A ladder of bounds on the lowest ¹Σ⁺, ³Σ⁺ and ³Π levels of FBe¹¹⁺ at R = 0.3 bohr

Two electrons move in the continuum around fixed nuclei: F and Be are a distance R apart, where R = 0.3. In atomic units Ĥ = h₁ + h₂ + 1/r₁₂, with h = −∇²/2 − 9/r_F − 4/r_Be. Energies omit the nuclear repulsion, 36/0.3 = 120. The point group is C∞v, of whose rotations about the z axis only multiples of 45° are used to sort the states. In each of the sectors ¹Σ⁺ (totally symmetric), ³Σ⁺ and ³Π (transforming like x), the levels are E₀ ≤ E₁ ≤ …, with each multiplet counted once. Enclose E₀.

Bounds are rounded outwards (lower ones and ρ down, upper ones up). Percentage gaps come from the printed numbers.

The simplest bound unites the centres. With the hydrogen-like g_A = −∇²/2 − 13/r_A, h = (9/13)g_F + (4/13)g_Be, so dropping the repulsion and filling each g's shells gives at least −169 for singlets (1s²) and −105.625 for triplets (1s 2s). The states of h below −7.1 are counted by the eigenvalues above 1 of its Birman–Schwinger kernel. Expanding that in 1300 Sturmians, with a bound on the rest, shows that eigenvalue number 15 is at most 0.891, so there are only 14: 6×σ + 3×π + δ. Gaussian orbitals |i⟩ approximate those, and 4×σ + 3×π + δ more, marked °, allow for correlation. Bounds on their residuals prove h ≥ Σ eᵢ|i⟩⟨i| − 7.1(1 − P), where P projects on all 26. These are the main ones used below, with their radius about the centre of charge, their mean inverse distance from each kind of centre (which shows where they sit) and their e:

orbital | √⟨r²⟩ | ⟨1/r_F⟩ | ⟨1/r_Be⟩ | e
1σ | 0.202 | 8.88 | 3.70 | −54.335
2σ | 0.374 | 3.54 | 5.04 | −25.466
1π | 0.481 | 2.73 | 2.39 | −18.643
3σ | 0.631 | 2.54 | 1.74 | −16.451
4σ | 0.95 | 1.49 | 1.78 | −10.321
5σ | 0.82 | 1.58 | 1.64 | −9.853
2π | 0.85 | 1.47 | 1.50 | −9.533
3π | 1.1 | 1.29 | 1.18 | −8.649
4π° | 0.97 | 1.93 | 1.55 | −3.337

¹Σ⁺ has 10·11/2 (σ⊗σ) + 6·7/2 (π⊗π) + 2·3/2 (δ⊗δ) = 79 configurations. ³Σ⁺ has 10·9/2 (σ⊗σ) + 6·5/2 (π⊗π) + 2·1/2 (δ⊗δ) = 61 configurations. ³Π has 10·6 (σ⊗π) + 6·2 (π⊗δ) = 72 configurations. Without repulsion a configuration has its bare energy, the sum of its e. A state with an electron outside P is only known to lie above −54.335 − 7.1 = −61.435, a ceiling on every bound from these orbitals. Bazley's projection restores part of the repulsion: by Cauchy–Schwarz, 1/r₁₂ is at least the operator that is (Q r₁₂ Q)⁻¹ on a set Q of configurations and 0 elsewhere, so that replacement lowers every level.

Alone in Q, a configuration is lifted by 1/⟨r₁₂⟩, which is less than its true ⟨1/r₁₂⟩, while the others stay at their bare energies. The lowest few are:

sector | configuration | bare | ⟨r₁₂⟩ | bare + 1/⟨r₁₂⟩ | ⟨1/r₁₂⟩
¹Σ⁺ | (1σ)² | −54.335 − 54.335 = −108.670 | 0.2429 | −104.55 | 5.59
¹Σ⁺ | 1σ 2σ | −54.335 − 25.466 = −79.801 | 0.3797 | −77.17 | 3.65
¹Σ⁺ | 1σ 3σ | −54.335 − 16.451 = −70.786 | 0.5867 | −69.08 | 2.39
¹Σ⁺ | 1σ 4σ | −54.335 − 10.321 = −64.656 | 0.9250 | −63.57 | 1.47
³Σ⁺ | 1σ 2σ | −54.335 − 25.466 = −79.801 | 0.4416 | −77.54 | 2.64
³Σ⁺ | 1σ 3σ | −54.335 − 16.451 = −70.786 | 0.6002 | −69.12 | 1.96
³Σ⁺ | 1σ 4σ | −54.335 − 10.321 = −64.656 | 0.9291 | −63.58 | 1.32
³Σ⁺ | 1σ 5σ | −54.335 − 9.853 = −64.188 | 0.7887 | −62.92 | 1.53
³Π | 1σ 1π | −54.335 − 18.643 = −72.978 | 0.4966 | −70.96 | 2.40
³Π | 1σ 2π | −54.335 − 9.533 = −63.868 | 0.8224 | −62.65 | 1.45
³Π | 1σ 3π | −54.335 − 8.649 = −62.984 | 1.061 | −62.04 | 1.20
³Π | 1σ 4π° | −54.335 − 3.337 = −57.672 | 0.8553 | −56.50 | 1.76

With Q made of all configurations of the lowest orbitals (5.9 s in all), each sector's first two levels are bounded as follows:

orbitals | size of Q in ¹Σ⁺ | E₀ ≥ | E₁ ≥ | size of Q in ³Σ⁺ | E₀ ≥ | E₁ ≥ | size of Q in ³Π | E₀ ≥ | E₁ ≥
1 | 1 | −104.554 | −79.801 | 0 | −79.801 | −70.786 | 0 | −72.978 | −63.868
2 | 3 | −104.445 | −77.084 | 1 | −77.537 | −70.786 | 0 | −72.978 | −63.868
4 | 4 | −104.425 | −77.080 | 1 | −77.537 | −70.786 | 2 | −70.962 | −63.868
5 | 7 | −104.328 | −77.074 | 3 | −77.506 | −69.110 | 3 | −70.944 | −63.868
7 | 16 | −104.305 | −76.965 | 10 | −77.452 | −69.101 | 5 | −70.943 | −63.868
14 | 28 | −104.272 | −76.958 | 18 | −77.443 | −69.041 | 21 | −70.861 | −62.643
20 | 52 | −104.182 | −76.713 | 38 | −77.356 | −69.022 | 45 | −70.762 | −62.522
26 | 79 | −103.650 | −76.481 | 61 | −77.231 | −68.885 | 72 | −70.661 | −62.515

For a normalized ψ of K symmetrized correlated Gaussians, λ = ⟨Ĥ⟩ is an upper bound and r = (Ĥ − λ)ψ is the residual. If λ < ρ ≤ E₁, then (Ĥ − E₀)(Ĥ − ρ) ≥ 0, which gives Temple's E₀ ≥ λ − ‖r‖²/(ρ − λ). Even with half its kinetic energy, h is certified to stay above −97. So with T the electrons' kinetic energy and any s > 0, Ĥ + c ≥ (T + s)/2 for c = 194 + s/2. Dividing the product by Ĥ + c discounts the residual's short wavelengths, and gives the weighted bound E₀ ≥ λ − μ(ρ + c)/(ρ − λ) for a certified μ ≥ 2⟨r|(T + s)⁻¹|r⟩. Both norms are rounded up far enough to cover the rounding of λ.

¹Σ⁺ has ρ = −76.49, s = 50 and c = 219:

K | λ | ‖r‖² | μ | Temple's bound | weighted bound | seconds
2 | −101.119 | 3310 | 4.11 | −235.6 | −124.901 | 0.05
4 | −102.506 | 2220 | 1.49 | −187.9 | −110.668 | 0.09
8 | −103.080 | 1090 | 0.316 | −144.1 | −104.774 | 0.2
16 | −103.200 | 650 | 0.0540 | −127.6 | −103.489 | 0.4
32 | −103.2194 | 233 | 0.00566 | −111.94 | −103.2496 | 0.9
64 | −103.22146 | 93.0 | 0.000432 | −106.71 | −103.22377 | 2.3
128 | −103.221615 | 36.1 | 2.98×10⁻⁵ | −104.58 | −103.221774 | 6.9

In the last row ρ − λ = 26.731615, so the weighted bound subtracts 2.98×10⁻⁵·142.51/26.731615 ≤ 0.000159.

³Σ⁺ has ρ = −68.89, s = 50 and c = 219:

K | λ | ‖r‖² | μ | Temple's bound | weighted bound | seconds
4 | −75.440 | 1780 | 2.18 | −347.2 | −125.401 | 0.09
8 | −76.715 | 1240 | 0.907 | −235.2 | −94.115 | 0.2
16 | −77.099 | 599 | 0.187 | −150.1 | −80.519 | 0.4
32 | −77.177 | 305 | 0.0225 | −114.0 | −77.585 | 0.9
64 | −77.1861 | 112 | 0.00200 | −90.7 | −77.2223 | 2.3
128 | −77.18693 | 50.7 | 0.000174 | −83.30 | −77.19008 | 6.9
256 | −77.186988 | 25.1 | 3.89×10⁻⁵ | −80.22 | −77.187692 | 23

In the last row ρ − λ = 8.296988, so the weighted bound subtracts 3.89×10⁻⁵·150.11/8.296988 ≤ 0.000704.

³Π has ρ = −62.52, s = 50 and c = 219 (its Gaussians also reach ³Φ, which Bazley's bound puts above −61.435):

K | λ | ‖r‖² | μ | Temple's bound | weighted bound | seconds
4 | −69.986 | 1300 | 1.13 | −244.2 | −93.670 | 0.1
8 | −70.478 | 796 | 0.284 | −170.6 | −76.063 | 0.3
16 | −70.603 | 325 | 0.0536 | −110.9 | −71.641 | 0.7
32 | −70.624 | 156 | 0.00618 | −89.9 | −70.744 | 1.5
64 | −70.6270 | 80.6 | 0.00105 | −80.57 | −70.6473 | 3.6
128 | −70.62738 | 35.7 | 0.000269 | −75.04 | −70.63258 | 9.9
256 | −70.62745 | 32.5 | 6.56×10⁻⁵ | −74.64 | −70.62872 | 33

In the last row ρ − λ = 8.10745, so the weighted bound subtracts 6.56×10⁻⁵·156.48/8.10745 ≤ 0.00127.

Here are the lower bounds together. In brackets is each one's gap to the best upper bound, relative to the ionization energy (the ion's ground energy, from a separate trial function, less this level's upper bound: −54.331 + 103.221 = 48.890 for ¹Σ⁺, −54.331 + 77.186 = 22.855 for ³Σ⁺, −54.331 + 70.627 = 16.296 for ³Π).

method | ¹Σ⁺ | ³Σ⁺ | ³Π
united centres | −169 (135%) | −105.625 (124%) | −105.625 (215%)
bare | −108.670 (11%) | −79.801 (11%) | −72.978 (14%)
Bazley, one configuration | −104.554 (2.7%) | −77.537 (1.5%) | −70.965 (2.1%)
Bazley, 26 orbitals | −103.650 (0.88%) | −77.231 (0.19%) | −70.661 (0.21%)
Temple | −104.58 (2.8%) | −80.22 (13%) | −74.64 (25%)
weighted | −103.221774 (0.00033%) | −77.187692 (0.0031%) | −70.62872 (0.0078%)
E₀ ∈ | [−103.221774, −103.221615] | [−77.187692, −77.186988] | [−70.62872, −70.62745]

³Σ⁺ − ¹Σ⁺ is in [26.033923, 26.034786], and the first row whose bound on ³Σ⁺ proves that order is "bare". ³Π − ¹Σ⁺ is in [32.592895, 32.594324], and the first row whose bound on ³Π proves that order is "bare". Adding 120 for the centres puts ¹Σ⁺ above 16.778, at least 92.250 above separated ground-state F⁷⁺ + Be⁴⁺ (at most −(9 − 5/16)² ≤ −75.472, by a screened 1s² trial function). Adding 120 for the centres puts ³Σ⁺ above 42.812, at least 91.312 above separated ground-state F⁸⁺ + Be³⁺ (−81/2 − 8 = −48.5). The lowest triplet is ³Σ⁺, as the same methods give ³Π ≥ −70.62872, ³Δ ≥ −62.125 and at least −61.435 in every other sector. The last trial functions have these means, which are not bounds (Σ runs over the electrons, and equivalent centres are averaged):

state | kinetic energy | r₁₂ | 1/r₁₂ | Σ1/r_F | Σ1/r_Be
¹Σ⁺ | 75.789 | 0.255 | 5.293 | 17.163 | 7.460
³Σ⁺ | 65.180 | 0.454 | 2.571 | 12.277 | 8.611
³Π | 53.956 | 0.520 | 2.293 | 11.427 | 6.010